The equation of state of the t–J model on the two-leg ladder

Spin-½ electrons move on an infinite one-dimensional lattice with sites A and B in each cell, and the operators c are projected so that no site is doubly occupied. Each cell's bonds, with the far end's cell offset in brackets, are of two types:
  α (legs): A–A(1), B–B(1), with t = 1, J = 0.5
  β (rungs): A–B, with t = 1.5, J = 1.12
Each site has three bonds.

  H = Σ_bonds [−t T_ij + J(S_i·S_j − (1/4) n_i n_j)],

with T_ij = Σ_σ (c†_iσ c_jσ + h.c.), n_i = n_i↑ + n_i↓ and S_i the spin at i. Let e(n) be the ground-state energy per site at n electrons per site. What do bounds on it prove about the chemical potential, the charge gap at n = 1/2 and phase separation?

Bounds are rounded outwards (lower ones down, upper ones up), the lines' intercepts down and trial values Φ up. Percentages come from the printed numbers.

Lower bounds come from Anderson's argument. In a symmetry-averaged state equivalent terms have equal means, so one cell of H − μ Σ n_i has the same mean as any cluster operator h with the same total coefficient for each type of term. That mean is at least the lowest level of h over all particle numbers. All sites are equivalent. The coefficients are optimized on the sites A0 B0 A1 B1 A2, and then on A0 B0 A1 B1 A2 B2 A3 B3 A4 B4, there with T_ij and S_i·S_j allowed on further pairs, in 3 s a point. Sites are named by position, so B1 is site B of cell 1. Upper bounds are from matrix-product states of bond dimension up to 56. The gap between the two is given relative to the energy that the upper bound gains over uncorrelated sites, filled at random.

At n = 1/2, with sites numbered from 1 as listed, the coefficients on five sites, at μ = −0.31, round to
  h = −0.68 T_13 − 0.57 T_24 − 0.75 T_35 − 0.18 T_12 − 1.32 T_34 − 0.12 S_1·S_3 + 0.48 S_2·S_4 + 0.64 S_3·S_5 − 0.1 S_1·S_2 + 1.22 S_3·S_4 − 0.01 n_1 n_3 − 0.39 n_2 n_4 + 0.15 n_3 n_5 + 0.06 n_1 n_2 − 0.34 n_3 n_4 − 0.38 n_1 + 0.02 n_2 + 0.38 n_3 + 0.63 n_4 − 0.03 n_5.
With 0, 1, 2, … electrons the lowest levels are about 0.00, −1.46, −2.137, −2.139, −2.08, −1.10. The proved minimum gives e ≥ [−2.1391 − 0.31]/2 ≥ −1.2246. A separate certificate, not shown, has less rounded coefficients, and its own minimum over all particle numbers gives −1.2240.

The table's other lower bounds, including all those on 10 sites, come from separate certificates that are not shown. Unless stated otherwise, what follows uses the better lower bound in each row. Each certificate holds at every density, as a line of slope μ below e(n).
n | lower bound, 5 sites | lower bound, 10 sites | upper bound | uncorrelated sites | gap | the better bound's line
1/6 | −0.5834 | −0.5565 | −0.5415 | −0.0074 | 2.8% | −0.0497 − 3.041n
1/4 | −0.8231 | −0.7747 | −0.7540 | −0.0166 | 2.8% | −0.2102 − 2.258n
1/3 | −1.0210 | −0.9410 | −0.9166 | −0.0294 | 2.8% | −0.378 − 1.689n
3/8 | −1.1165 | −1.0078 | −0.9786 | −0.0373 | 3.1% | −0.4375 − 1.521n
1/2 | −1.2240 | −1.1152 | −1.0911 | −0.0663 | 2.4% | −0.9052 − 0.42n
2/3 | −1.1608 | −1.0780 | −1.0565 | −0.1178 | 2.3% | −1.5567 + 0.718n
3/4 | −1.0630 | −1.0110 | −0.9941 | −0.1491 | 2.0% | −1.6958 + 0.913n
5/6 | −0.9638 | −0.9249 | −0.9141 | −0.1840 | 1.5% | −1.8758 + 1.141n
7/8 | −0.9138 | −0.8773 | −0.8704 | −0.2029 | 1.0% | −1.8757 + 1.141n
Exactly, e(0) = 0.

Since e is convex, its slopes on either side of n lie between those of any chords to a lower and a higher density. The best chords give:
  n = 1/6: μ ≥ (−0.5565 − 0)/(1/6) ≥ −3.34 and μ ≤ (−0.7540 + 0.5565)/(1/12) ≤ −2.37
  n = 1/4: μ ≥ (−0.7747 + 0.5415)/(1/12) ≥ −2.80 and μ ≤ (−0.9166 + 0.7747)/(1/12) ≤ −1.70
  n = 1/3: μ ≥ (−0.9410 + 0.7540)/(1/12) ≥ −2.25 and μ ≤ (−0.9786 + 0.9410)/(1/24) ≤ −0.90
  n = 3/8: μ ≥ (−1.0078 + 0.7540)/0.125 ≥ −2.04 and μ ≤ (−1.0911 + 1.0078)/0.125 ≤ −0.66
  n = 1/2: μ ≥ (−1.1152 + 0.9786)/0.125 ≥ −1.10 and μ ≤ (−1.0565 + 1.1152)/(1/6) ≤ 0.36
  n = 2/3: μ ≥ (−1.0780 + 1.0911)/(1/6) ≥ 0.07 and μ ≤ (−0.9141 + 1.0780)/(1/6) ≤ 0.99
  n = 3/4: μ ≥ (−1.0110 + 1.0565)/(1/12) ≥ 0.54 and μ ≤ (−0.8704 + 1.0110)/0.125 ≤ 1.13
  n = 5/6: μ ≥ (−0.9249 + 0.9941)/(1/12) ≥ 0.83 and μ ≤ (−0.8704 + 0.9249)/(1/24) ≤ 1.31
  n = 7/8: μ ≥ (−0.8773 + 0.9941)/0.125 ≥ 0.93
The charge gap at n = 1/2, the jump of the slope, is at most 0.36 + 1.10 = 1.46. Chords cannot show that it is positive.

If two densities coexist, e is linear between them. That rules out these pairs, and any that enclose them:
  0 and 1/4: mixed with weights 1/3 and 2/3, they have energy at least −0.5165, but e(1/6) ≤ −0.5415;
  1/6 and 1/3: mixed with weights 1/2 and 1/2, they have energy at least −0.7488, but e(1/4) ≤ −0.7540;
  1/4 and 1/2: mixed with weights 1/2 and 1/2, they have energy at least −0.9450, but e(3/8) ≤ −0.9786;
  3/8 and 2/3: mixed with weights 4/7 and 3/7, they have energy at least −1.0379, but e(1/2) ≤ −1.0911;
  1/2 and 3/4: mixed with weights 1/3 and 2/3, they have energy at least −1.0458, but e(2/3) ≤ −1.0565.

At a given μ the density minimizes e − μn. A line a + sn and a trial value Φ of e − μn then require a + (s − μ)n ≤ Φ.
  At μ = −2 the state with n = 1/4 reaches −0.2540, so n ≥ (−0.2540 + 0.0497)/(−3.041 + 2) ≥ 0.19 and n ≤ (−0.2540 + 0.4375)/(−1.521 + 2) ≤ 0.39.
  At μ = −1.5 the state with n = 1/3 reaches −0.4166, so n ≥ (−0.4166 + 0.2102)/(−2.258 + 1.5) ≥ 0.27 and n ≤ (−0.4166 + 0.9052)/(−0.42 + 1.5) ≤ 0.46.
  At μ = −0.5 the state with n = 1/2 reaches −0.8411, so n ≥ (−0.8411 + 0.4375)/(−1.521 + 0.5) ≥ 0.39 and n ≤ (−0.8411 + 1.5567)/(0.718 + 0.5) ≤ 0.59.
  At μ = 0.5 the state with n = 2/3 reaches −1.3898, so n ≥ (−1.3898 + 0.9052)/(−0.42 − 0.5) ≥ 0.52 and n ≤ (−1.3898 + 1.6958)/(0.913 − 0.5) ≤ 0.75.